Classical Heisenberg spins on the honeycomb lattice, with J₁, J₂, J₃, J₅ and J₆

The infinite honeycomb lattice consists of the integer points (x, y) with x − y not divisible by 3, with metric R² = x² + xy + y². Each site has a classical unit vector S in three dimensions, and H = Σ J Sᵢ·Sⱼ, counting each pair once, with couplings labelled by symmetry class.

class | R² | example | pairs per site
1 | 1 | (1,0) to (0,1) | 3/2
2 | 3 | (2,0) to (0,1) | 3
3 | 4 | (−1,0) to (1,0) | 3/2
5 | 9 | (−2,0) to (1,0) | 3
6 | 12 | (−2,0) to (0,2) | 3

Bound the ground-state energy per site, E₀, for (J₁, J₂, J₃, J₅, J₆) = (−6, 1, 1, 1, 1), (5, −1, −1, 1, −1), (−10, −1, 1, 1, 1) and (8, 3, 4, −2, 1).

Decimal bounds are rounded outwards (lower ones down, upper ones up). Gaps come from the printed bounds.

The Luttinger–Tisza method relaxes |S| = 1 on every site to ⟨|S|²⟩ = 1 on average. The energy is then a quadratic form in Fourier modes, so E₀ ≥ min λ(k), where λ is the lowest eigenvalue of Λ = ½ Σ J e^(ik·r), summed over the separations r from one sublattice to another. Here k·r = ux + vy, and the sublattices are those of (0,1) and (1,0). The nonzero upper entries are
Λ₁₁ = Λ₂₂ = J₂(cos(2u−v) + cos(u+v) + cos(u−2v)) + J₅(cos 3u + cos(3u−3v) + cos 3v) + J₆(cos(4u−2v) + cos(2u+2v) + cos(2u−4v))
Λ₁₂ = (1/2)J₁(e^(i(u−v)) + e^(iv) + e^(−iu)) + (1/2)J₃(e^(2iu) + e^(−2iv) + e^(i(−2u+2v)))

Symmetric points of the zone, with some exact eigenvalues, are:
k₁ = (0°, 0°): (6J₂ + 6J₅ + 6J₆ − 3J₁ − 3J₃)/2, (3J₁ + 6J₂ + 3J₃ + 6J₅ + 6J₆)/2
k₂ = (120°, 0°): (6J₅ − 3J₂ − 3J₆)/2 (×2)
k₃ = (120°, 60°): (J₁ − 2J₂ − 3J₃ − 2J₅ + 6J₆)/2, (3J₃ + 6J₆ − J₁ − 2J₂ − 2J₅)/2

For (−6, 1, 1, 1, 1), in terms of each class's mean C = ⟨Sᵢ·Sⱼ⟩, the energy per site is E = −9C₁ + 3C₂ + (3/2)C₃ + 3C₅ + 3C₆ ≥ −39/2. A squared sum of the spins a, b, c, … of a cluster is never negative, and averaging it over the cluster's symmetry images constrains these means. Brackets give the classes of its pairs. Elaborate squares can do better than simple ones, but are listed only where they match the best bound from λ.
On the centred triangle a (1,−1), b (1,0), c (2,0), d (0,1) [ab, bc, bd in class 1; ac, ad, cd in 2], L₁ = ⟨|a − 2b + c + d|²⟩ = 7 − 12C₁ + 6C₂ ≥ 0.
On the 6-site cluster a (1,−1), b (1,0), c (2,0), d (2,1), e (3,1), f (0,2) [ab, bc, cd, de in 1; ac, bd, bf, ce, df in 2; cf in 3; ad, af, be, ef in a further class 4, with R² = 7; ae in 6], ⟨|a − b + c − d + e + f|²⟩ = 6 − 8C₁ + 2C₂ + 2C₃ + 2C₆, so L₂ = 3 − 4C₁ + C₂ + C₃ + C₆ ≥ 0.
On the centred hexagon a (2,−2), b (0,−1), c (3,−1), d (1,0), e (−1,1), f (2,1), g (0,2) [ab, ac, ad, bd, be, cd, cf, de, df, dg, eg, fg in 2; ae, af, bc, bg, cg, ef in 5; ag, bf, ce in 6], L₃ = ⟨|a + b + c − d + e + f + g|²⟩ = 7 + 12C₅ + 6C₆ ≥ 0. So E + 8 = (1/4)L₁ + (3/2)L₂ + (1/4)L₃ ≥ 0.
In floating point, λ = 3/2, 0, −7/2 at the symmetric points. The least found is −8, at k = (60°, 0°).
Coplanar spins at azimuth k·r + φ on the site at r (one φ for each sublattice), with k = (60°, 0°), φ = (0°, 0°), all at polar angle 90° (as whenever none is given), have C = (2/3, 1/6, 0, −1/3, −1/2) and E = −8. So E₀ = −8. Relative to the size of the upper bound, the gaps were 144% (bonds) and 0 (squares). The lower bound used only ⟨|S|²⟩ = 1, so it holds for every mode. The uniform mode has eigenvalue 3/2, so at magnetization M, E ≥ −8 + (19/2)M², and a field h ≥ 19, which adds −hM, saturates the spins.

For (5, −1, −1, 1, −1), E = (15/2)C₁ − 3C₂ − (3/2)C₃ + 3C₅ − 3C₆ ≥ −18.
On (1,0), (2,0), (0,1) [ab, ac in 1; bc in 2], ⟨|2a + b + c|²⟩ = 6 + 8C₁ + 2C₂, so L₄ = 3 + 4C₁ + C₂ ≥ 0.
On the rectangle a (0,−1), b (−1,0), c (1,0), d (0,1) [ab, cd in 1; ac, bd in 2; ad, bc in 3], ⟨|a + b − c − d|²⟩ = 4 + 4C₁ − 4C₂ − 4C₃, so L₅ = 1 + C₁ − C₂ − C₃ ≥ 0.
On the rectangle a (2,0), b (0,1), c (2,3), d (0,4) [ab, cd in 2; ac, bd in 5; ad, bc in 6], ⟨|a − b + c − d|²⟩ = 4 − 4C₂ + 4C₅ − 4C₆, so L₆ = 1 − C₂ + C₅ − C₆ ≥ 0. So E + 9 = (3/2)L₄ + (3/2)L₅ + 3L₆ ≥ 0.
Here λ = −9, 6, −7 at the symmetric points. The least found is −9, at k₁.
Collinear spins with k = (0°, 0°), φ = (0°, 180°) have C = (−1, 1, −1, 1, 1) and E = −9. So E₀ = −9. The gaps were 100% (bonds) and 0 (squares).

For (−10, −1, 1, 1, 1), E = −15C₁ − 3C₂ + (3/2)C₃ + 3C₅ + 3C₆ ≥ −51/2.
On the centred triangle a (−1,0), b (2,0), c (0,1), d (−1,3) [ac, bc, cd in 2; ab, ad, bd in 5], L₇ = ⟨|a + b − 2c + d|²⟩ = 7 − 12C₂ + 6C₅ ≥ 0.
On the sites of L₇, ⟨|a + b − c + d|²⟩ = 4 − 6C₂ + 6C₅, so L₈ = 2 − 3C₂ + 3C₅ ≥ 0.
On the sites of L₅, ⟨|b + c − a − d|²⟩ = 4 − 4C₁ − 4C₂ + 4C₃, so L₉ = 1 − C₁ − C₂ + C₃ ≥ 0.
On the centred triangle a (3,−2), b (−1,0), c (1,0), d (1,2) [ac, bc, cd in 3; ab, ad, bd in 6], ⟨|a + b − c + d|²⟩ = 4 − 6C₃ + 6C₆, so L₁₀ = 2 − 3C₃ + 3C₆ ≥ 0. So E + 15 = (7/8)L₁ + (1/8)L₇ + (3/4)L₈ + (9/2)L₉ + L₁₀ ≥ 0.
Here λ = −21/2, 3, −7/2 at the symmetric points. The least found is −14.4003, at k = (44.6°, 0°). A grid of N steps along each reciprocal period misses at most B(2π/N)²/8, where B sums bounds on Λ's second derivatives in those phases. With B = 124/3, the grids N = 8, 64, 8192 (refined only where needed, in interval arithmetic) have the least λ = −14.3995, −14.3995, −14.40029, and so prove E₀ ≥ −17.6, −14.450, −14.4003.
Coplanar spins with k = (44.6°, 0°), φ = (0°, 0°) have C = (0.808017, 0.479338, 0.342641, −0.128095, −0.323895) and E ≤ −14.4002. So −14.4003 ≤ E₀ ≤ −14.4002. The gaps were 77% (bonds), 4.2% (squares) and 0.00069% (Luttinger–Tisza, all from the grid and rounding).

For (8, 3, 4, −2, 1), E = 12C₁ + 9C₂ + 6C₃ − 6C₅ + 3C₆ ≥ −36.
On the sites of L₆, ⟨|a − b − c + d|²⟩ = 4 − 4C₂ − 4C₅ + 4C₆, so L₁₁ = 1 − C₂ − C₅ + C₆ ≥ 0.
On the regular hexagon a (1,0), b (2,0), c (0,1), d (2,1), e (0,2), f (1,2) [ab, ac, bd, ce, df, ef in 1; ad, ae, bc, bf, cf, de in 2; af, be, cd in 3], ⟨|a + b + c + d + e + f|²⟩ = 6 + 12C₁ + 12C₂ + 6C₃, so L₁₂ = 1 + 2C₁ + 2C₂ + C₃ ≥ 0. So E + 12 = 3L₁₁ + 6L₁₂ + 3(1 − C₅) ≥ 0.
Here λ = −12, −12, 0 at the symmetric points. The least found is −12, at k₁ and k₂.
Coplanar spins with k = (120°, 0°), φ = (0°, 0°) have C = (0, −1/2, 0, 1, −1/2) and E = −12. So E₀ = −12. The gaps were 200% (bonds) and 0 (squares).